Weighted clusters for the spin-1/2 Heisenberg model in a field on the ruby lattice with the diameters of its hexagons, J = (1, 1, 1), h = 0.8

Spins 1/2 sit on the infinite ruby lattice with the diameters of its hexagons. Its 2D cell has six sites (A1 to A6), and A3(0,1) is A3 shifted by (0,1) cells. Each cell's 15 bonds form three symmetry classes:
class 1, J₁ = 1: A1–A4, A1–A5, A2–A3, A2–A6, A3–A6, A4–A5 (making triangles)
class 2, J₂ = 1: A1–A2, A1–A3(0,1), A2–A4(−1,0), A3–A5(−1,0), A4–A6(0,1), A5–A6 (making hexagons)
class 3, J₃ = 1: A1–A6(−1,1), A2–A5(−1,1), A3–A4(−1,−1) (diameters, making dimers)
H = Σ J Sᵢ·Sⱼ − h Σ Sᶻᵢ counts each bond once, with h = 0.8 and ħ = 1. Bound the ground-state energy per site, e.

Bounds are rounded outwards (lower ones down, upper ones up), and a tiny safety margin can shift even round values. Unless stated otherwise, gaps and percentages come from the printed numbers.

Let c₁, c₂, c₃ be the means of ⟨S·S⟩ over each class and m that of ⟨Sᶻ⟩ over the sites. Then e = c₁ + c₂ + 0.5 c₃ − 0.8 m. Let each bond take the field 0.16 |J| from each end. One bond splits by its total Sᶻ, with levels −0.75, 0.25, 0.09, 0.41. Term by term, e ≥ −(5/2) × 0.75 = −1.8750.

Any state bounds e from above. These repeat a unit along the given cell vectors, perhaps with commuting or disjoint gates on top, so that interval arithmetic can evaluate them on the infinite lattice.
optimized unit | repeated by | e ≤
18 unentangled spins | (1,1) (1,−2) | −0.5355
18 spins with 45 commuting gates exp(−iθSᶻSᶻ), one a bond, in local axes | (1,1) (1,−2) | −0.6644
one 13-site and one 11-site cluster | (2,0) (0,2) | −0.6473
one 13-site and one 11-site cluster joined by three 4-site and four 3-site gates | (2,0) (0,2) | −0.6737

For Anderson's cluster bound, spread one cell's total couplings, 6 for c₁, 6 for c₂, 3 for c₃ and −4.8 for m, over the matching terms in a cluster, to make an operator W. Averaged over its symmetry copies, ⟨W⟩ = 6e in the ground state, so e ≥ λ/6 for its lowest eigenvalue λ. The weights can be tuned, and other terms added with weights that cancel over equivalent places, since neither changes that average. These are five of 38 clusters tried with tuned weights, each the best trade-off of bound and simplicity in its size range, except IV, picked as a weaker contrast:
I, A1 with its five neighbours and two further sites: A1, A6(−1,1), A4, A5, A2, A3(0,1), A4(−1,0), A5(−1,1)
II, a square with two of its ten neighbours and four further sites: A1, A2, A5(−1,1), A6(−1,1), A3(0,1), A4(−1,0), A1(−1,0), A2(0,1), A5(−1,0), A6(0,1)
III, A1 with its five neighbours and six further sites: A1, A6(−1,1), A4, A5, A2, A3(0,1), A4(−1,0), A5(−1,1), A6, A6(0,1), A3, A2(0,1)
IV, a class-1 triangle with its nine neighbours: A1, A4, A5, A2(1,−1), A3(1,1), A6(−1,1), A2, A6, A2(1,0), A3(1,0), A3(0,1), A6(0,1)
V, a square with its ten neighbours: A1, A2, A6, A5, A3, A4, A3(1,0), A3(0,1), A4(−1,0), A4(0,−1), A1(1,−1), A2(1,−1), A5(−1,1), A6(−1,1)

The table has certified lower bounds on e, with the number of free weights in brackets. The gap is from a row's best bound to the best trial state's energy, relative to that energy's magnitude, 0.6737.
cluster | sites | bonds by class | equal weights | tuned weights | added pair terms | added three-site terms | gap | seconds
I | 8 | 3+6+3 | −0.8751 | −0.7899 (8) | −0.7849 (22) | −0.7835 (58) | 16% | 2
II | 10 | 6+6+3 | −0.8751 | −0.7799 (5) | −0.7780 (13) | −0.7773 (27) | 15% | 3
III | 12 | 9+8+3 | −0.8696 | −0.7706 (14) | −0.7574 (60) | not run | 12% | 17
IV | 12 | 6+6+3 | −0.9175 | −0.7754 (3) | −0.7751 (7) | −0.7749 (12) | 15% | 4
V | 14 | 6+12+6 | −0.8131 | −0.7581 (8) | −0.7490 (32) | not run | 11% | 22
On V, tuned weights close 39% of the gap from −0.8131 and added pair terms 6.5%.

Number the sites of V from 1 to 14. Each row's terms share its weight evenly.
for | terms | equal weight | mean in a ground state of that W | tuned weight
c₁ | 1–4, 2–3 | 2 | −0.121 | 2.61
c₁ | 1–6, 2–5, 3–5, 4–6 | 4 | −0.249 | 3.39
c₂ | 1–2, 3–4 | 1 | −0.286 | 2.48
c₂ | 1–8, 2–9, 3–10, 4–7 | 2 | −0.355 | 2.68
c₂ | 7–11, 8–13, 9–14, 10–12 | 2 | −0.398 | 0.56
c₂ | 11–12, 13–14 | 1 | −0.398 | 0.28
c₃ | 1–14, 2–13, 3–11, 4–12 | 2 | −0.355 | 2.72
c₃ | 7–10, 8–9 | 1 | −0.398 | 0.28
m | 1, 2, 3, 4 | −48/35 | −0.017 | −2.81
m | 5, 6 | −24/35 | 0.308 | −0.21
m | 7, 8, 9, 10 | −48/35 | 0.057 | −0.88
m | 11, 12, 13, 14 | −48/35 | 0.057 | −0.9
Equal weights let m be −0.017 on site 1 but 0.308 on the equivalent site 5. Tuning gives these two terms the weights −0.70 and −0.11, and both means become 0.044 in a mixture of the tuned W's lowest states. For total Sᶻ = −2, −1, 0, 1, 2, W's lowest levels are −4.0216, −4.3963, −4.5485, −4.5485, −4.4985, and no other sector goes below the least of them. With these rounded weights, interval Cholesky factorization proves W ≥ −4.5486, so e ≥ −0.7581.

That optimum still tells apart operators that the lattice makes equivalent. Added terms equalize the sets (a), (b) and (c) in turn, each the best of up to four tried, using five of the 24 further free weights.
set | added terms | mean just before its turn | weight
(a) | SˣSˣ + SʸSʸ on 1–9, 2–8, 3–7, 4–10 | 0.167 | −0.99
(a) | SˣSˣ + SʸSʸ on 1–13, 2–14, 3–12, 4–11 | 0.167 | −1.37
(a) | SˣSˣ + SʸSʸ on 7–12, 8–14, 9–13, 10–11 | 0.188 | 2.36
(b) | SˣSˣ + SʸSʸ on 1–10, 2–7, 3–8, 4–9 | −0.067 | 0.15
(b) | SˣSˣ + SʸSʸ on 5–12, 5–14, 6–11, 6–13 | −0.106 | −0.15
(c) | Sᶻ₁Sᶻ₉, Sᶻ₂Sᶻ₈, Sᶻ₃Sᶻ₇, Sᶻ₄Sᶻ₁₀ | 0.067 | −0.84
(c) | Sᶻ₁Sᶻ₁₃, Sᶻ₂Sᶻ₁₄, Sᶻ₄Sᶻ₁₁, Sᶻ₃Sᶻ₁₂ | 0.066 | −1.23
(c) | Sᶻ₈Sᶻ₁₄, Sᶻ₉Sᶻ₁₃, Sᶻ₁₀Sᶻ₁₁, Sᶻ₇Sᶻ₁₂ | 0.081 | 2.07
The twelve earlier weights are now 2.53, 3.47, 2.42, 2.72, 0.59, 0.27, 2.68, 0.32, −2.65, −0.25, −0.97, −0.93. With this rounding, W ≥ −4.5168, so e ≥ −0.7528, a gain of 0.0053. With unrounded weights, the three steps bring 24.3%, 8.2% and 67.5% of the gain. The table's −0.7490 comes from a separate certificate, with all 32 free weights tuned to seven decimals.

The best lower bound is the table's entry for V with added pair terms, whose certificate isn't printed. So −0.7490 ≤ e ≤ −0.6737, which is 0.1382 to 0.2135 below the unentangled state's −0.5355. Diagonalizing 12 sites with periods (1,0) (1,−2) gives an uncertified −0.6837.
uncertified mean | optimum of cluster V | best trial state | difference × coefficient in e
c₁ | −0.1765 | −0.1242 | 0.0523
c₂ | −0.3618 | −0.3388 | 0.0230
c₃ | −0.3608 | −0.3310 | 0.0149
m | 0.0378 | 0.0565 | −0.0150
The last column adds up to 0.0752, which differs from cluster V's gap of 0.0753 owing to rounding.

Retuning cluster III, without added terms, at other values of h gives these bounds, beside its uncertified means:
h | e ≥ | c₁ | c₂ | c₃ | m
0.2 | −0.7549 | −0.18 | −0.38 | −0.38 | 0.01
0.4 | −0.7580 | −0.19 | −0.37 | −0.38 | 0.02
0.6 | −0.7631 | −0.19 | −0.37 | −0.38 | 0.03
1 | −0.7817 | −0.19 | −0.35 | −0.36 | 0.07
1.2 | −0.7972 | −0.19 | −0.34 | −0.35 | 0.08
1.6 | −0.8381 | −0.17 | −0.30 | −0.32 | 0.13
Used as a trial state at another h, the original ground state has energy e + (−m)(h − 0.8), which can't be below that row's bound. Since e ≤ −0.6737, h = 1.6 gives m ≤ (−0.8381 + 0.6737)/(−0.8) ≤ 0.206 and h = 0.2 gives m ≥ (−0.7549 + 0.6737)/0.6 ≥ −0.136.